⁴³Sc in the f7/2–p3/2–p1/2–f5/2 shell model with pairing and quadrupole forces, spin 3/2

⁴³Sc is modelled as one proton and two neutrons outside an inert ⁴⁰Ca core, in the finite basis of the orbits 0f7/2, 1p3/2, 1p1/2 and 0f5/2 at ε = 0, 2.1, 4 and 6.5 MeV. They interact only through isovector pairing of time-reversed states, with G = 0.4 MeV (so that a J = 0 pair in one orbit gains (j + ½)G), and the force −0.06 MeV·(r₁r₂/b²)² P₂(cos θ₁₂) between distinct nucleons, for oscillator orbitals of length b. Bound E, the lowest of the 74 levels with spin I = 3/2.

After allowing for any numerical error, bounds are rounded outwards (lower ones down, upper ones up). Gaps come from the printed numbers, and each set of other percentages is rounded to sum to 100%, counting any unlisted rest.

Some diagonal elements of the interaction V, in MeV:
f7/2–f7/2, J = 0…7: −1.89, −0.23, −0.14, −0.01, 0.10, 0.15, 0.10, −0.14
f7/2–p3/2, J = 2…5: −0.17, 0.03, 0.24, −0.30 (T = 0) and −0.18, 0.09, 0.06, 0.14 (T = 1)
p3/2–p3/2, J = 0…3: −1.04, −0.05, 0.15, −0.05
Between J = 0 pairs in f7/2, p3/2, p1/2, f5/2, V ≈ [−1.89, −1.44, −0.80, −1.43; −1.44, −1.04, −0.91, −1.04; −0.80, −0.91, −0.40, −0.98; −1.43, −1.04, −0.98, −1.48].

Average over all determinants of protons (f7/2)¹, neutrons (f7/2)². Pair counts times means of the unrounded V, isospin 0 then 1, are (9/8)·(−0.032) + 1.875·(−0.016) for f7/2–f7/2. With Σε = 0, this centroid, taken without regard to spin, is −0.07.

H is the sum over 3 pairs of V + (ε₁ + ε₂)/2, whose lowest eigenvalues, with their (J, T), are at least −3.098 (0, 1), −0.270 (1, 0), −0.171 (2, 1) and −0.136 (7, 0). So E ≥ 3·(−3.098) ≥ −9.30.

Minimizing ⟨H⟩ over two-body density matrices that obey necessary conditions gives a lower bound. Coupled to good angular momentum, the matrix has 195 entries, with ⟨I²⟩ = 15/4 (which fixes the spin only on average) and ⟨T²⟩ ≥ 3/4. D, Q and G require ⟨O†O⟩ ≥ 0 for O = aa, a†a† and a†a, and T1 and T2 require ⟨O†O + OO†⟩ ≥ 0 for a†a†a† and a†a†a, in blocks labelled by the rank and isospin of O. Where a row's optimum clearly violates a block not yet imposed, one is named.
conditions | blocks, largest size | E ≥ | gap | violated eigenvalue | time
D | 14, 8 | −6.97 | 129% | G(1, 0): −0.056 | 40 ms
DQ | 28, 8 | −6.97 | 129% | G(1, 0): −0.056 | 90 ms
DG | 30, 13 | −4.47 | 76% | T2(9/2, 1/2): −0.012 | 0.2 s
DQG | 44, 13 | −4.47 | 76% | T2(9/2, 1/2): −0.012 | 0.3 s
+T1 | 63, 61 | −4.47 | 76% | T2(9/2, 1/2): −0.012 | 3 s
+T2 | 84, 183 | −4.27 | 72% | – | 42 s
From above, diagonalization (430 states, 40 ms) gives −0.92. So −4.27 ≤ E ≤ −0.92 MeV, with the lower bound from the +T2 row, whose own certificate isn't printed. Gaps to that upper bound are shares of 4.68 MeV, the depth of V's lowest eigenvalue.

In the trial state, the DQG certificate's squares make up its gap of 3.55 MeV (G 83%, D 17%). Of its 16 G blocks, these matter most. Listed, from unrounded values, are the lowest eigenvalue at the DQ optimum, the MeV lost if the block is dropped, its squares' value in the trial state, and the main transitions in its leading square.
block | eigenvalue | loss | value | transitions
(7, 0) | −0.05 | 0.093 | 0.09 | 100% f7/2→f7/2
(5, 0) | −0.05 | 0.076 | 0.73 | 73% f5/2→f7/2, 19% f5/2→f5/2, 5% f7/2→f7/2
(3, 0) | −0.06 | 0.075 | 0.80 | 49% f5/2→f7/2, 11% p3/2→f7/2, 10% f5/2→p1/2
(2, 0) | −0.05 | 0.022 | 0.50 | 39% p3/2→f7/2, 24% f5/2→p3/2, 23% f5/2→f7/2
(4, 0) | −0.05 | 0.017 | 0.57 | 81% f5/2→f7/2, 10% p3/2→f7/2
(1, 0) | −0.06 | 0.0062 | 0.23 | 70% f5/2→f5/2, 13% p3/2→p3/2, 12% p1/2→p1/2
(6, 0) | −0.01 | 0.0054 | 0.01 | 97% f5/2→f7/2

The orbits' occupations (uncertified), and the number of pairs in the fullest J = 0 isotriplet:
optimum | f7/2 | p3/2 | p1/2 | f5/2 | pairs
DQ | 2.32 | 0.45 | 0.10 | 0.12 | 2.23
DQG | 2.62 | 0.29 | 0.04 | 0.05 | 1.59
+T1 | 2.62 | 0.29 | 0.04 | 0.05 | 1.59
+T2 | 2.66 | 0.25 | 0.04 | 0.05 | 1.56
diagonalization | 1.91 | 1.04 | 0.03 | 0.03 | 0.85

The lowest level of each of these spins, with the same H, has these two lower bounds and upper bound:
I | DQG | +T2 | E ≤
1/2 | −4.48 | −4.32 | −0.05
3/2 | −4.47 | −4.27 | −0.92
5/2 | −4.46 | −4.15 | −0.22
7/2 | −4.42 | −3.95 | −2.96
9/2 | −4.33 | −3.64 | −0.37
11/2 | −3.93 | −3.23 | −0.25
13/2 | −3.25 | −2.72 | −0.04
These figures can't order I = 1/2, 3/2, 5/2, 9/2 or 11/2 against I = 7/2. Above the I = 7/2 level, I = 13/2 lies at 0.24 to 3.91 MeV.